The Neumann gap of a polyomino of 24 squares

· · · · A · ·
B · · C D E ·
F G H I J K L
M N O P Q R ·
S T U · · · ·
· V W X · · ·

With ∂ψ/∂n = 0 on the boundary of these 24 unit squares, the continuum −∇² has λ₁ = 0. Bound λ₂. Refine the bounds with high-order elements.

Bounds are rounded outwards (lower ones down, upper ones up). Widths come from the printed bounds.

Let m be the mean of ψ on a square. Over adjacent pairs, Σ(m − m′)² ≤ ∫|∇ψ|², and the variance within the squares is at most ∫|∇ψ|²/π². Adding the variances between and within them gives 1/λ₂ ≤ 1/a + 1/π², where a is the gap of the squares' graph Laplacian.

Dropping DJ, EK, MN, NO, OP, PQ, QR, ST, TU and VW leaves a tree. Join every pair of squares by its path. By Cauchy–Schwarz, 24/a is at most the largest total length of the paths through one link.

link | smaller side | sizes | each side's summed distances to it | total length
HI | ACDEIJKLPQR | 11, 13 | 21, 32 | 11×13 + 13×21 + 11×32 = 768
GH | BFGMNSTV | 8, 16 | 14, 42 | 8×16 + 16×14 + 8×42 = 688
IJ | JKLQR | 5, 19 | 6, 55 | 5×19 + 19×6 + 5×55 = 484
FG | BFMS | 4, 20 | 4, 64 | 4×20 + 20×4 + 4×64 = 416
HO | OUWX | 4, 20 | 6, 54 | 4×20 + 20×6 + 4×54 = 416
CI | ACDE | 4, 20 | 5, 57 | 4×20 + 20×5 + 4×57 = 408
OU | UWX | 3, 21 | 3, 74 | 3×21 + 21×3 + 3×74 = 348
CD | ADE | 3, 21 | 2, 77 | 3×21 + 21×2 + 3×77 = 336
JK | KLR | 3, 21 | 2, 75 | 3×21 + 21×2 + 3×75 = 330
GN | NTV | 3, 21 | 3, 66 | 3×21 + 21×3 + 3×66 = 324
UW | WX | 2, 22 | 1, 95 | 2×22 + 22×1 + 2×95 = 256
NT | TV | 2, 22 | 1, 87 | 2×22 + 22×1 + 2×87 = 240
FM | MS | 2, 22 | 1, 85 | 2×22 + 22×1 + 2×85 = 236
WX | X | 1, 23 | 0, 117 | 23 + 117 = 140
TV | V | 1, 23 | 0, 109 | 23 + 109 = 132
MS | S | 1, 23 | 0, 107 | 23 + 107 = 130
AD | A | 1, 23 | 0, 99 | 23 + 99 = 122
DE | E | 1, 23 | 0, 99 | 23 + 99 = 122
KL | L | 1, 23 | 0, 97 | 23 + 97 = 120
KR | R | 1, 23 | 0, 97 | 23 + 97 = 120
BF | B | 1, 23 | 0, 87 | 23 + 87 = 110
JQ | Q | 1, 23 | 0, 79 | 23 + 79 = 102
IP | P | 1, 23 | 0, 65 | 23 + 65 = 88

So a ≥ 1/32 and λ₂ ≥ 0.0311. The full Laplacian has the diagonal (1, 1, 2, 4, 2, 3, 3, 3, 4, 4, 4, 1, 3, 4, 4, 3, 3, 2, 2, 4, 3, 2, 3, 1). With 0.126 taken off it, the pivots are 0.874, 0.874, 1.87, 2.20, 1.42, 1.73, 2.30, 2.44, 2.76, 2.64, 2.41, 0.460, 2.12, 2.54, 2.71, 1.73, 1.13, −1.50, 1.25, 2.21, 2.03, 1.29, 1.16, 0.0091. Only R's is negative, so a > 0.126 and λ₂ ≥ 0.124. From above, try a bilinear ψ with these corner values:

  ·   ·   ·   ·  20  20   ·   ·
−16 −16   ·  14  17  20  21   ·
−16 −14  −6   7  14  19  21  23
−16 −14  −8   1  11  17  21  23
−16 −15 −12  −5   9  17  19   ·
−17 −17 −16 −17 −19   ·   ·   ·
  · −17 −18 −19 −19   ·   ·   ·

Summed from A to X, ∫|∇ψ|² = (36 + 16 + 316 + 124 + 16 + 24 + 304 + 838 + 564 + 220 + 64 + 24 + 16 + 168 + 538 + 976 + 304 + 64 + 16 + 82 + 502 + 10 + 30 + 16)/6 = 878, ∫ψ² = (13356 + 8656 + 6238 + 11086 + 14770 + 8112 + 4120 + 496 + 2730 + 8482 + 13720 + 17436 + 8380 + 5484 + 1564 + 1060 + 6712 + 12352 + 9514 + 8140 + 5860 + 10408 + 11040 + 12328)/36 = 16837/3 and ∫ψ = −7/4. Without its mean, ψ gives λ₂ ≤ 0.157. On triangles of diameter h, Crouzeix–Raviart elements with Liu's correction, and conforming linear ones, give these lower and upper bounds:

h | edges | lower | upper | width/upper | time
1 | 159 | 0.133 | 0.158 | 16% | 20 ms
1/2 | 606 | 0.1403 | 0.1495 | 6.2% | 30 ms
1/4 | 2364 | 0.1429 | 0.1466 | 2.5% | 70 ms
1/8 | 9336 | 0.1440 | 0.1455 | 1.0% | 0.5 s (also bounding λ₃ to λ₆)

The finest mesh also proves λ₃ ≥ ρ = 0.4. For a normalized trial state u of energy Λ < ρ and a field σ with div σ = −Λu and σ·n = 0 on the walls, let η² = ∫|σ − ∇u|². Lehmann–Goerisch gives 1/λ₂ ≤ 1/Λ + ρη²/(Λ²(ρ − Λ)).

degree | triangles | η² | lower | upper Λ | width/upper | time
2 | 96 | 0.0027 | 0.1424 | 0.14661 | 2.9% | 30 ms
3 | 312, graded | 3.6×10⁻⁵ | 0.144675 | 0.144732 | 0.039% | 60 ms
4 | 528, graded | 9.7×10⁻⁷ | 0.1447051 | 0.1447067 | 0.0011% | 0.2 s